The best shape of cluster for the mass-imbalanced Hubbard model on the face-centred cubic lattice at n = 1

Spin-½ electrons move on an infinite three-dimensional lattice. The bond vectors, in the lattice basis, are (1,0,0), (0,1,0), (0,0,1), (1,0,−1), (1,−1,0), (0,1,−1). Each site has twelve bonds.

  H = Σ_bonds [−t↑ T↑_ij − t↓ T↓_ij] + Σ_sites U d_i,

with T↑_ij = c†_i↑ c_j↑ + h.c., T↓_ij = c†_i↓ c_j↓ + h.c., n_i = n_i↑ + n_i↓ and d_i = n_i↑ n_i↓. Here t↑ = 1, t↓ = 0.2 and U = 4. There is n = 1 electron per site, with any magnetization, and e is the ground-state energy per site.

Which of these clusters of seven sites gives the highest lower bound on e? Sites are named by position, so 100 is the site at (1,0,0).
  (a) 021 022 030 102 110 111 211
  (b) 001 002 010 012 020 101 110
  (c) 000 001 002 010 020 100 200
  (d) 010 011 012 020 021 101 120
  (e) 011 012 101 102 111 120 211
  (f) 001 002 010 011 021 101 102
  (g) 011 012 020 021 101 110 111
  (h) 000 001 002 010 011 100 101
  (i) 001 002 010 011 100 101 110

Bounds are rounded outwards (lower ones down, upper ones up), and a tiny safety margin can shift even round values. Gaps come from the printed numbers.

Averaging a ground state over the lattice's symmetries keeps its energy and gives equivalent terms equal means. So if a cluster operator h has the same total coefficient, for each type of term, as one cell of H − μ Σ n_i, then e − μ = ⟨h⟩, which is at least the lowest level λ of h over all sectors of particle number and Sᶻ. Each bound has its own best μ, and a cluster's means refer to a mixture of the lowest states of h with the right density. A cell has six bonds, so with the sites numbered as listed, equal weights are:
cluster | bonds | shape | weight of a bond | of a site
(a) | 12 13 16 46 56 67 | tree | 1 | 1/7
(b) | 12 13 16 24 26 35 37 57 67 | two triangles, 4-ring, one dangling site | 2/3 | 1/7
(c) | 12 14 16 23 24 26 45 46 67 | four triangles, three dangling sites | 2/3 | 1/7
(d) | 12 14 23 24 25 26 35 45 47 57 | four triangles, one dangling site | 3/5 | 1/7
(e) | 12 13 15 24 25 34 35 45 56 57 | four triangles, two dangling sites | 3/5 | 1/7
(f) | 12 13 14 16 24 26 27 34 45 46 67 | six triangles, one dangling site | 6/11 | 1/7
(g) | 12 13 14 15 16 17 24 27 34 36 47 56 57 67 | ten triangles | 3/7 | 1/7
(h) | 12 14 16 23 24 25 26 27 35 37 45 46 57 67 | ten triangles | 3/7 | 1/7
(i) | 12 13 14 15 16 24 26 34 35 37 46 47 56 57 67 | eleven triangles | 2/5 | 1/7

Upper bounds come from trial states. Uncorrelated sites, filled at random so as to minimize just the on-site terms, have energy 0. A Hartree–Fock state in a tripled cell (local spins up to 0.39, a net spin of 0.17 per site, densities that differ by up to 0.45 on equivalent sites) gives e ≤ −0.7297. Separate rods holding 13/24 of the bonds, in matrix-product states of bond dimension 50, give e ≤ −0.4659. A gap is the distance from a lower bound to −0.7297, relative to the energy 0.7297 gained over the uncorrelated sites.

Each bound is at its best μ. N lists the particle numbers in one optimal mixture, with uncertified probabilities.
cluster | equal weights | optimized weights | gap | N | seconds
(a) | −3.3002 | −2.7364 | 275% | 4 (0.007), 5 (0.025), 6 (0.040), 7 (0.857), 8 (0.035), 9 (0.025), 10 (0.008), others (0.003) | 6
(b) | −2.8331 | −2.5785 | 253% | 6 (0.116), 7 (0.767), 8 (0.117) | 4
(c) | −2.7109 | −2.2318 | 206% | 6 (0.166), 7 (0.669), 8 (0.165) | 6
(d) | −2.6215 | −2.2795 | 212% | 6 (0.094), 7 (0.812), 8 (0.094) | 4
(e) | −2.2287 | −1.9627 | 169% | 6 (0.055), 7 (0.890), 8 (0.055) | 3
(f) | −2.3542 | −1.9779 | 171% | 6 (0.14), 7 (0.72), 8 (0.14) | 4
(g) | −2.0324 | −1.7350 | 138% | 7 | 5
(h) | −1.9442 | −1.7867 | 145% | 6 (0.23), 7 (0.54), 8 (0.23) | 3
(i) | −1.7610 | −1.6485 | 126% | 7 | 4

Cluster (i) is best either way. Reweighting helps (a) most, by 0.5638.

The weights of (a), at μ = 2, round to
  h = −0.3 T↓_16 − 0.9(T↓_46 + T↓_56 + T↓_67)/3 − 1.5 T↑_16 − 4.5(T↑_46 + T↑_56 + T↑_67)/3 + 4 d_6 − 2 n_6.
With 0, 1, 2, … electrons the lowest levels are about 0.00, −4.16, −4.736, −4.736, −4.736, −4.736, −4.736, −4.736, −4.736, −4.736, −4.736, −4.736, −4.736, −4.16, 0.00. The proved minimum gives e ≥ −4.7364 + 2 = −2.7364.

The weights of (g), at μ = 2.21, round to
  h = −0.19(T↓_12 + T↓_15)/2 − 0.02 T↓_13 − 0.22(T↓_14 + T↓_16)/2 − 0.26 T↓_17 − 0.1(T↓_24 + T↓_56)/2 − 0.19(T↓_27 + T↓_57)/2 − 0.01(T↓_34 + T↓_36)/2 − 0.21(T↓_47 + T↓_67)/2 − 1.3(T↑_12 + T↑_15)/2 − 0.31 T↑_13 − 1.35(T↑_14 + T↑_16)/2 − 0.37 T↑_17 − 0.15(T↑_24 + T↑_56)/2 − 1.02(T↑_27 + T↑_57)/2 − 0.27(T↑_34 + T↑_36)/2 − 1.23(T↑_47 + T↑_67)/2 + 1.62 d_1 + 0.47(d_2 + d_5)/2 + 0.18 d_3 + 0.63(d_4 + d_6)/2 + 1.1 d_7 − 0.8 n_1 − 0.3(n_2 + n_5)/2 − 0.11 n_3 − 0.39(n_4 + n_6)/2 − 0.61 n_7.
The levels are about 0.00, −2.49, −3.28, −3.52, −3.76, −3.902, −3.944, −3.949, −3.945, −3.903, −3.82, −3.64, −3.40, −2.37, −0.42. The proved minimum gives e ≥ −3.9492 + 2.21 = −1.7392. A separate certificate, not shown, has less rounded coefficients, and its own minimum over all particle numbers gives −1.7350.

For (i), at μ = 2.2, h is the sum over rows of the coefficient times the average of the operators.
operators | equal share | mean at equal shares (uncertified) | optimized coefficient, rounded
T↑_ij, total −6:
  T↑_12, T↑_24, T↑_26 | 1/5 | 0.48 | −0.42
  T↑_13, T↑_15, T↑_34, T↑_47, T↑_56, T↑_67 | 2/5 | 0.29 | −2.81
  T↑_14, T↑_16, T↑_46 | 1/5 | 0.28 | −1.53
  T↑_35, T↑_37, T↑_57 | 1/5 | 0.38 | −1.24
T↓_ij, total −1.2:
  T↓_12, T↓_24, T↓_26 | 1/5 | 0.39 | −0.11
  T↓_13, T↓_15, T↓_34, T↓_47, T↓_56, T↓_67 | 2/5 | 0.38 | −0.49
  T↓_14, T↓_16, T↓_46 | 1/5 | 0.04 | −0.37
  T↓_35, T↓_37, T↓_57 | 1/5 | 0.30 | −0.23
d_i, total 4:
  d_1, d_4, d_6 | 3/7 | 0.18 | 2.29
  d_2 | 1/7 | 0.19 | 0.16
  d_3, d_5, d_7 | 3/7 | 0.14 | 1.55
n_i, total −2.2:
  n_1, n_4, n_6 | 3/7 | 1.03 | −1.22
  n_2 | 1/7 | 1.01 | −0.09
  n_3, n_5, n_7 | 3/7 | 0.97 | −0.89
The levels are about 0.00, −2.24, −2.89, −3.24, −3.51, −3.76, −3.843, −3.849, −3.846, −3.79, −3.53, −3.26, −2.87, −1.63, −0.40. The proved minimum gives e ≥ −3.8491 + 2.2 = −1.6491. A separate certificate with less rounded coefficients gives −1.6485. Equal weights let ⟨T↓_12⟩ exceed ⟨T↓_14⟩ by 0.35, and the optimum brings both to about 0.21.

The gap 0.9188 of (i) splits among the terms of H by the difference of their uncertified means:
term | coefficient per site | mean in the bound | in the best trial state | part of the gap
T↑_ij | −6 | 0.32395 | 0.19340 | 0.783
T↓_ij | −1.2 | 0.21336 | 0.07678 | 0.164
d_i | 4 | 0.13781 | 0.13070 | −0.028

Two shapes can share H, each adding its own λ. Pairing (i) with (a), (b), (c), (d), (e), (f), (g) or (h) gains nothing at this precision.

Result: −1.6485 ≤ e ≤ −0.7297, a gap of 126%. The lower bound comes from the separate certificate for cluster (i).

With U set to zero, the optimized bounds become (a) −3.6001, (b) −3.4126, (c) −3.0050, (d) −3.1477, (e) −2.7223, (f) −2.6979, (g) −2.4658, (h) −2.5462 and (i) −2.4001, so the lead is unchanged.